A sum of squares for a multi-spin Ising model in a transverse field on the complete bipartite graph of 3 + 3 sites

Each site has a spin ½ with Pauli matrices X, Y, Z, and a string is a product of these. Enclose the lowest eigenvalue E₀ of
  (a) H = Z₁Z₂Z₄Z₅ + Z₁Z₃Z₄Z₅ + Z₁Z₂Z₄Z₆ + Z₁Z₃Z₄Z₆ + Z₁Z₂Z₅Z₆ + Z₁Z₃Z₅Z₆ + Z₂Z₃Z₄Z₅ + Z₂Z₃Z₄Z₆ + Z₂Z₃Z₅Z₆ − X₁ − X₂ − X₃ − X₄ − X₅ − X₆
  (b) H = −2Z₁Z₂Z₄Z₅ − 2Z₁Z₃Z₄Z₅ − 2Z₁Z₂Z₄Z₆ − 2Z₁Z₃Z₄Z₆ − 2Z₁Z₂Z₅Z₆ − 2Z₁Z₃Z₅Z₆ − 2Z₂Z₃Z₄Z₅ − 2Z₂Z₃Z₄Z₆ − 2Z₂Z₃Z₅Z₆ − 3X₁ − 3X₂ − 3X₃ − 3X₄ − 3X₅ − 3X₆

Bounds are rounded outwards (lower ones down, upper ones up). Percentages come from the rounded numbers as printed.

(a) Giving each term its own lowest eigenvalue, E₀ ≥ −15. The aim is to write the energy as a constant plus squares A†A, whose means cannot be negative. H is unchanged by the site permutations (1 4 2 5 3 6) and (1 2). Average the ground state over the group that these generate, and write ≃ between operators that then have equal means. Then H ≃ 9Z₁Z₂Z₄Z₅ − 6X₁. In A†A, two strings with real coefficients leave a cross term only if they commute, and a relative factor i reverses that. Take
  A₁ = 7 + 2Z₁Z₂Z₄Z₅ + Z₁Z₃Z₄Z₅ + Z₁Z₃Z₄Z₆ + 2Z₂Z₃Z₄Z₅ + Z₂Z₃Z₅Z₆ − 6X₄ − Z₄Z₅ − Z₄Z₆ + Z₅Z₆ + 2iZ₁Z₂Y₄Z₆ + iZ₂Z₃Y₄Z₆
    A₁†A₁ = 104 + 30Z₁Z₂Z₄Z₅ + 16Z₁Z₃Z₄Z₅ + 20Z₁Z₃Z₄Z₆ + 26Z₂Z₃Z₄Z₅ + 14Z₂Z₃Z₅Z₆ − 84X₄ − 16Z₄Z₅ − 12Z₄Z₆ + 18Z₅Z₆ + 2Z₂Z₃ + 8Z₁Z₃ + 30Z₁Z₂Z₄Z₆ + 12Z₁Z₃X₄Z₅Z₆ − 4Z₁Z₃Z₅Z₆ − 10Z₂Z₃X₄Z₅Z₆ − 2Z₁Z₂X₄Z₅Z₆ + 2Z₂Z₃X₄ − 2Z₁Z₂X₄ + 14Z₂Z₃Z₄Z₆ ≃ 104 + 146Z₁Z₂Z₄Z₅ − 84X₁
Let W = A₁†A₁, and compare it with the energy term by term:
operator | coefficient in W | in 16H
Z₁Z₂Z₄Z₅ | 146 | 144
X₁ | −84 | −96
1 | 104 | 0
So 16H ≃ W − 104 − 2Z₁Z₂Z₄Z₅ − 12X₁. As ⟨W⟩ ≥ 0 and no string's mean exceeds 1 in size, E₀ ≥ (−104 − 2 − 12)/16 = −59/8 = −7.375.

For an upper bound, start from the state with X₁ = X₂ = X₃ = X₄ = X₅ = X₆ = 1. With c = cos θ and s = sin θ, U = exp(iθG/2) has U†PU = cP + i·sPG if P anticommutes with G. Apply U in turn for
  G = Z₂Z₃Y₄Z₅, c₁ = 24/25, s₁ = −7/25
  G = Z₂Z₃Z₄Y₆, c₂ = 24/25, s₂ = −7/25
  G = Z₂Z₃Y₅Z₆, c₃ = 24/25, s₃ = −7/25
Only products of the fixed strings have nonzero means in the starting state, so ⟨Z₁Z₂Z₄Z₅⟩ = ⟨Z₁Z₃Z₄Z₅⟩ = ⟨Z₁Z₂Z₄Z₆⟩ = ⟨Z₁Z₃Z₄Z₆⟩ = ⟨Z₁Z₂Z₅Z₆⟩ = ⟨Z₁Z₃Z₅Z₆⟩ = 0, ⟨Z₂Z₃Z₄Z₅⟩ = s₁c₃ = −168/625, ⟨Z₂Z₃Z₄Z₆⟩ = s₂ = −7/25, ⟨Z₂Z₃Z₅Z₆⟩ = c₁s₃ = −168/625, ⟨X₁⟩ = 1, ⟨X₂⟩ = ⟨X₃⟩ = c₁c₂c₃ = 13824/15625, ⟨X₄⟩ = c₁c₂ = 576/625, ⟨X₅⟩ = c₁c₃ = 576/625, ⟨X₆⟩ = c₂c₃ = 576/625. This gives ⟨H⟩ = −168/625 − 7/25 − 168/625 − 1 − 13824/15625 − 13824/15625 − 576/625 − 576/625 − 576/625 ≤ −6.3518.

Hence −7.375 ≤ E₀ ≤ −6.3518, a gap of 16% of the trial energy's depth below the spectrum's mean (at 0). Numerically (uncertified) E₀ ≈ −6.9112, so the upper bound has 55% of the slack.

(b) Term by term, E₀ ≥ −36. Average as before. Then H ≃ −18Z₁Z₂Z₄Z₅ − 18X₁. Take
  A₁ = 10 − 3Z₁Z₂Z₄Z₅ − 2Z₁Z₂Z₄Z₆ − 8X₁ − X₂ − 4Z₁Z₂ + 2Z₄Z₅ − 2iZ₁Y₃Z₄Z₆ − 4iY₁Z₂Z₅Z₆ + 2iZ₁Y₂Z₅Z₆
    A₁†A₁ = 222 − 76Z₁Z₂Z₄Z₅ − 40Z₁Z₂Z₄Z₆ − 160X₁ − 20X₂ − 92Z₁Z₂ + 64Z₄Z₅ + 12Z₅Z₆ + 24X₁Z₄Z₆ − 12X₂Z₄Z₆ + 16Z₄Z₆ − 68Z₁Z₂Z₅Z₆ − 16X₁Z₄Z₅ − 12X₂Z₄Z₅ + 32Y₁Y₃Z₄Z₆ − 24Y₁Y₂Z₅Z₆ + 32X₁Z₅Z₆ − 16X₂Z₅Z₆ − 8Y₂Y₃Z₄Z₅ ≃ 222 − 184Z₁Z₂Z₄Z₅ − 180X₁
Let W = A₁†A₁:
operator | in W | in 10H
Z₁Z₂Z₄Z₅ | −184 | −180
X₁ | −180 | −180
1 | 222 | 0
So 10H ≃ W − 222 + 4Z₁Z₂Z₄Z₅. Thus E₀ ≥ (−222 − 4)/10 = −113/5 = −22.6.

For an upper bound, take these blocks side by side (unnormalized, with Z = 1 on ↑):
  |↑↑⟩ + 7|↑↓⟩ + |↓↓⟩ on sites 1 and 4, with ⟨X₁⟩ = ⟨X₄⟩ = 14/51, ⟨Z₁⟩ = 49/51, ⟨Z₄⟩ = −49/51, ⟨Z₁Z₄⟩ = −47/51
  |↑↑⟩ + 7|↑↓⟩ + |↓↓⟩ on sites 2 and 6, with ⟨X₂⟩ = ⟨X₆⟩ = 14/51, ⟨Z₂⟩ = 49/51, ⟨Z₆⟩ = −49/51, ⟨Z₂Z₆⟩ = −47/51
  |↑↑⟩ + 7|↑↓⟩ + |↓↓⟩ on sites 3 and 5, with ⟨X₃⟩ = ⟨X₅⟩ = 14/51, ⟨Z₃⟩ = 49/51, ⟨Z₅⟩ = −49/51, ⟨Z₃Z₅⟩ = −47/51
A term's mean is the product of its parts' means in the blocks. This gives ⟨H⟩ = −2·(−47/51)·(49/51)·(−49/51) − 2·(−47/51)·(−47/51) − 2·(−47/51)·(−47/51) − 2·(−47/51)·(49/51)·(−49/51) − 2·(49/51)·(−47/51)·(−49/51) − 2·(49/51)·(−47/51)·(−49/51) − 2·(49/51)·(−47/51)·(−49/51) − 2·(−47/51)·(49/51)·(−49/51) − 2·(−47/51)·(−47/51) − 3·(14/51) − 3·(14/51) − 3·(14/51) − 3·(14/51) − 3·(14/51) − 3·(14/51) ≤ −20.2453.

Hence −22.6 ≤ E₀ ≤ −20.2453, a gap of 12% of the trial energy's depth below the spectrum's mean (at 0). Numerically E₀ ≈ −21.6843, so the upper bound has 61% of the slack.